A donor with mass ratio 0.25 in a magnetic field of 1.5, odd in z: a lower bound from the local energy, built term by term

An electron moves at distance r from a charge 1 fixed at the origin, and at distance ρ from the z axis. Its mass is 0.25 along z and 1 across, so throughout, the z terms of ∇² and of products of gradients are divided by 0.25. A magnetic field of strength 1.5 is parallel to z. In the symmetric gauge, and with spin left out, it adds 1.5²/8 times the squared distance from the axis. E is the lowest level with angular momentum 0 about the z axis that is odd in z. In the crystal's effective atomic units
  H = −∇²/2 + V, with V = 9ρ²/32 − 1/r.
A large variational calculation gives E ≈ 0.644658 (computed), and the continuum for this symmetry starts at 0.75. The task is to prove a lower bound without a basis set.

The configurations are 0 ≤ ρ ≤ r. The lowest state is unique and has no nodes beyond those that its symmetry forces, so it is χ times a function of r and ρ, where χ = z. As ∇²χ = 0, ∇²(χf) = χΔf, where Δf = ∇²f + 2∇χ·∇f/χ. Then
  |∇r|² = 4 − 3ρ²/r², |∇ρ|² = 1, ∇r·∇ρ = ρ/r, Δr = 10/r + 3ρ²/r³, Δρ = 1/ρ.

The local energy of φ = χ exp(−S) is
  W = Hφ/φ = V + ΔS/2 − |∇S|²/2.
For any state ψ of this form, integration by parts gives ⟨ψ|H − W|ψ⟩ = ∫|∇ψ − ψ∇φ/φ|²/2 ≥ 0, so E ≥ inf W (Barta's inequality). Here S must be finite inside the region. It may have cusps, but no kink across a surface, which would add a delta function to W. W is concave in the coefficients of S, so optimizing them is a convex problem with one constraint for each configuration, and only a few constraints are active. Adding a multiple of f to S changes W at the rate Δf/2 − ∇S·∇f. It can raise the best bound by at most its coefficient times the sum of these rates, weighted by the active constraints' Lagrange multipliers. Limits are for ε → 0⁺. Where W diverges, the constraint is that its leading coefficient is not negative, and the rates are those of that coefficient. The rates use the printed coefficients. Multipliers and optimized values are only computed. The multipliers add up to 1, apart from those where W diverges, and negligible ones are left out. “Proved” means that W ≥ the bound, with its denominators cleared, was verified rigorously for all configurations by Bernstein subdivision. Proved bounds are rounded down, and the gaps and their percentages come from the bounds and E as printed.

Start with S = αr, for which
  W = (5α − 1)/r + 3αρ²/(2r³) − 2α² + 3α²ρ²/(2r²) + 9ρ²/32.
With α = 0.2, E ≥ −0.08 is proved, which leaves a gap of 0.72 to the computed E.
At the optimum, the active constraints are:
  (1) r = 5, ρ = 0 (along the axis): W = −2α² + α − 1/5, multiplier 0.8
  (2) r = 1/ε, ρ = 0 (far away, along the axis): W → −2α², multiplier 0.2
Constraint (1) lies on ρ = 0, where
  W = (5α − 1)/r − 2α².

Each new term comes from a scan of simple ones, with constants sized from the variational wave function. Every candidate in turn is added, with all the coefficients roughly optimized, and one is picked by how much of the gap it closes, with a penalty for a long Δf. The other candidates shown are sampled afterwards, favouring those that gain, but leaving out any that beat it or nearly tie. Pairs of the candidates shown are tried too, though some may be skipped. A pair is kept only if it looks clearly better than those tried that include the term picked and have no tiny coefficient. The search also tries dropping a term that it added earlier, or changing any constant in it. These tries are reported only when they are adopted.

Round 1. About 40 candidates are tried for a term βf, including these:
  f = ρ², Δf = 4.
  f = ρ, Δf = 1/ρ. It makes εW → β/2 at r = 5 + ε, ρ = ε, so β ≥ 0.
  f = ρ³/r, Δf = 9ρ/r − 8ρ³/r³ − 9ρ⁵/r⁵.
  f = ρ²/(3 + ρ), Δf = 4/(3 + ρ) − 5ρ/(3 + ρ)² + 2ρ²/(3 + ρ)³.
  f = ρ⁴/(2 + r)⁴, Δf = 16ρ²/(2 + r)⁴ − 72ρ⁴/(r(2 + r)⁵) − 12ρ⁶/(r³(2 + r)⁵) − 60ρ⁶/(r²(2 + r)⁶) + 80ρ⁴/(2 + r)⁶.
With all the coefficients optimized again:
  f | rates at (1), (2) | weighted sum | best β | bound
  ρ² | 2, 2 | 2 | 0.35 | 0.63
  ρ | +∞, +∞ | +∞ | 0.59 | 0.28
  ρ³/r | 0, 0 | 0 | no gain (meaning under about 1% of what is left to gain)
  ρ²/(3 + ρ) | 0.67, 0.67 | 0.67 | 1.5 | 0.51
  ρ⁴/(2 + r)⁴ | 0, 0 | 0 | no gain
Keep ρ², so that S = αr + βρ².
With β = 0.3547 and α = 0.2, E ≥ 0.6294 is proved, which leaves a gap of 0.015.
At the optimum, the active constraints are:
  (1) r = 1/ε, ρ = 0 (far away, along the axis): W → 2β − 2α², multiplier 0.44
  (2) r = 3, ρ = 0 (along the axis): W = −2α² + 5α/3 + 2β − 1/3, multiplier 0.37
  (3) r = 3, ρ = 2.6 (at 60° to the axis): multiplier 0.19

Round 2. About 40 candidates are tried for a term γf, including these:
  f = rρ²/(10 + r), Δf = 4r/(10 + r) + 14ρ²/(r(10 + r)) + 3ρ⁴/(r³(10 + r)) + 3ρ⁴/(r²(10 + r)²) − 22ρ²/(10 + r)² + 8rρ²/(10 + r)³ − 6ρ⁴/(r(10 + r)³).
  f = ρ²/(0.3 + ρ), Δf = 4/(0.3 + ρ) − 5ρ/(0.3 + ρ)² + 2ρ²/(0.3 + ρ)³.
  f = ρ³/r.
  f = ρ. It makes εW → γ/2 at r = 5 + ε, ρ = ε, so γ ≥ 0.
  f = ln(20 + r² − ρ²), Δf = 8(60 + r² − ρ²)/(20 + r² − ρ²)².
  f = r²ρ²/(50 + r²), Δf = 4r²/(50 + r²) + 36ρ²/(50 + r²) − 68r²ρ²/(50 + r²)² + 24ρ⁴/(50 + r²)² + 32r⁴ρ²/(50 + r²)³ − 24r²ρ⁴/(50 + r²)³.
  f = ρ⁴/r³, Δf = 16ρ²/r³ − 6ρ⁴/r⁵ − 45ρ⁶/r⁷.
With all the coefficients optimized again:
  f | rates at (1), (2), (3) | weighted sum | best γ | bound
  rρ²/(10 + r) | 2, 0.46, −1.7 | 0.73 | 0.028 | 0.6339
  ρ²/(0.3 + ρ) | 6.7, 6.7, −1.8 | 5.1 | 0.0056 | 0.6314
  ρ³/r | 0, 0, −11 | −2.1 | −0.0080 | 0.6307
  ρ | +∞, +∞, −1.8 | +∞ | 0.0046 | 0.6312
  ln(20 + r² − ρ²) | 0, 0.16, 0.45 | 0.14 | no gain
  r²ρ²/(50 + r²) | 2, 0.31, −0.79 | 0.84 | 0.014 | 0.6341
  ρ⁴/r³ | 0, 0, −3.7 | −0.70 | no gain
Keep r²ρ²/(50 + r²), so that S = αr + βρ² + γr²ρ²/(50 + r²).
With γ = 0.014, β = 0.3513 and α = 0.21, E ≥ 0.6335 is proved, which leaves a gap of 0.011.
At the optimum, the active constraints are:
  (1) r = 5.1, ρ = 0 (along the axis): W = −2α² + 50α/51 + 2β + 5202γ/7601 − 10/51, multiplier 0.93
  (2) r = 4.2, ρ = 4.2 (perpendicular to the axis): multiplier 0.07
Constraint (2) lies on r = ρ, where
  W = (13α − 2)/(2ρ) + 2β + 9ρ²/32 + 20γρ²/(50 + ρ²) − 22γρ⁴/(50 + ρ²)² + 4γρ⁶/(50 + ρ²)³ − (α + 2βρ + 4γρ³/(50 + ρ²) − 2γρ⁵/(50 + ρ²)²)²/2.

Round 3. About 35 candidates are tried for a term δf, including these:
  f = ρ²/(3 + ρ).
  f = ρ. It makes εW → δ/2 at r = 5 + ε, ρ = ε, so δ ≥ 0.
  f = ρ³/(20 + r), Δf = 9ρ/(20 + r) − 16ρ³/(r(20 + r)²) − 3ρ⁵/(r³(20 + r)²) − 6ρ⁵/(r²(20 + r)³) + 8ρ³/(20 + r)³.
  f = ρ³/r², Δf = 9ρ/r² − 8ρ³/r⁴ − 24ρ⁵/r⁶.
  f = ρ⁴/(200 + r²), Δf = 16ρ²/(200 + r²) − 44ρ⁴/(200 + r²)² + 32r²ρ⁴/(200 + r²)³ − 24ρ⁶/(200 + r²)³.
  f = r², Δf = 28. It makes ε²W → −8δ² at r = 1/ε, ρ = 0, so δ = 0.
  f = ρ²/(r(2 + r)), Δf = 4/(r(2 + r)) − 6ρ²/(r³(2 + r)) − 9ρ⁴/(r⁵(2 + r)) − 6ρ²/(r²(2 + r)²) − 9ρ⁴/(r⁴(2 + r)²) + 8ρ²/(r(2 + r)³) − 6ρ⁴/(r³(2 + r)³).
With all the coefficients optimized again:
  f | rates at (1), (2) | weighted sum | best δ | bound
  ρ²/(3 + ρ) | 0.67, −2.5 | 0.45 | 0.015 | 0.6370
  ρ | +∞, −3.1 | +∞ | 0.0032 | 0.6358
  ρ³/(20 + r) | 0, −6.1 | −0.43 | −0.011 | 0.6377
  ρ³/r² | 0, −6.0 | −0.42 | −0.011 | 0.6371
  ρ⁴/(200 + r²) | 0, −3.7 | −0.26 | −0.015 | 0.6382
  ρ²/(r(2 + r)) | 0.055, −0.56 | 0.012 | 0.044 | 0.6345
Keep ρ⁴/(200 + r²), so that S = αr + βρ² + γr²ρ²/(50 + r²) + δρ⁴/(200 + r²).
With δ = −0.02, γ = 0.023, β = 0.35 and α = 0.218, E ≥ 0.638 is proved, which leaves a gap of 0.0067.
At the optimum, the active constraints are:
  (1) r = 5.01, ρ = 1.46 (at 17° to the axis): multiplier 0.608
  (2) r = 4.7, ρ = 0 (along the axis): W = −2α² + 50α/47 + 2β + 4418γ/7209 − 10/47, multiplier 0.39
  (3) r = 4.4, ρ = 4.4 (perpendicular to the axis): multiplier 0.002

Round 4. About 35 candidates are tried for a term ηf, including these:
  f = r²ρ²/(20 + r²), Δf = 4r²/(20 + r²) + 36ρ²/(20 + r²) − 68r²ρ²/(20 + r²)² + 24ρ⁴/(20 + r²)² + 32r⁴ρ²/(20 + r²)³ − 24r²ρ⁴/(20 + r²)³.
  f = ln(20 + r² − ρ²).
  f = ρ⁴/r³.
  f = ln(200 + r² − ρ²), Δf = 24/(200 + r² − ρ²) − 16r²/(200 + r² − ρ²)² + 16ρ²/(200 + r² − ρ²)².
With all the coefficients optimized again:
  f | rates at (1), (2), (3) | weighted sum | best η | bound
  r²ρ²/(20 + r²) | −0.724, 1.05, −17.0 | −0.065 | −0.012 | 0.6385
  ln(20 + r² − ρ²) | −0.010, −0.0094, 0.6 | −0.0085 | −0.049 | 0.6386
  ρ⁴/r³ | 0.043, 0, −7.3 | 0.012 | no gain
  ln(200 + r² − ρ²) | 0.014, 0.014, 0.06 | 0.014 | 0.33 | 0.6424
Keep ln(200 + r² − ρ²), so that S = αr + βρ² + γr²ρ²/(50 + r²) + δρ⁴/(200 + r²) + η ln(200 + r² − ρ²).
With η = 0.33, δ = −0.014, γ = 0.0186, β = 0.353 and α = 0.2, E ≥ 0.6423 is proved, which leaves a gap of 0.0024.

In all, S = 0.2r + 0.353ρ² + 0.0186r²ρ²/(50 + r²) − 0.014ρ⁴/(200 + r²) + 0.33 ln(200 + r² − ρ²)
gives E ≥ 0.6423. The gap is 0.33% of the first one, and 2.2% of the binding energy. Optimized, all the terms give 0.6424, and leaving out one that was added earlier would give:
  without ρ²: 0.15
  without r²ρ²/(50 + r²): 0.6295
  without ρ⁴/(200 + r²): 0.6377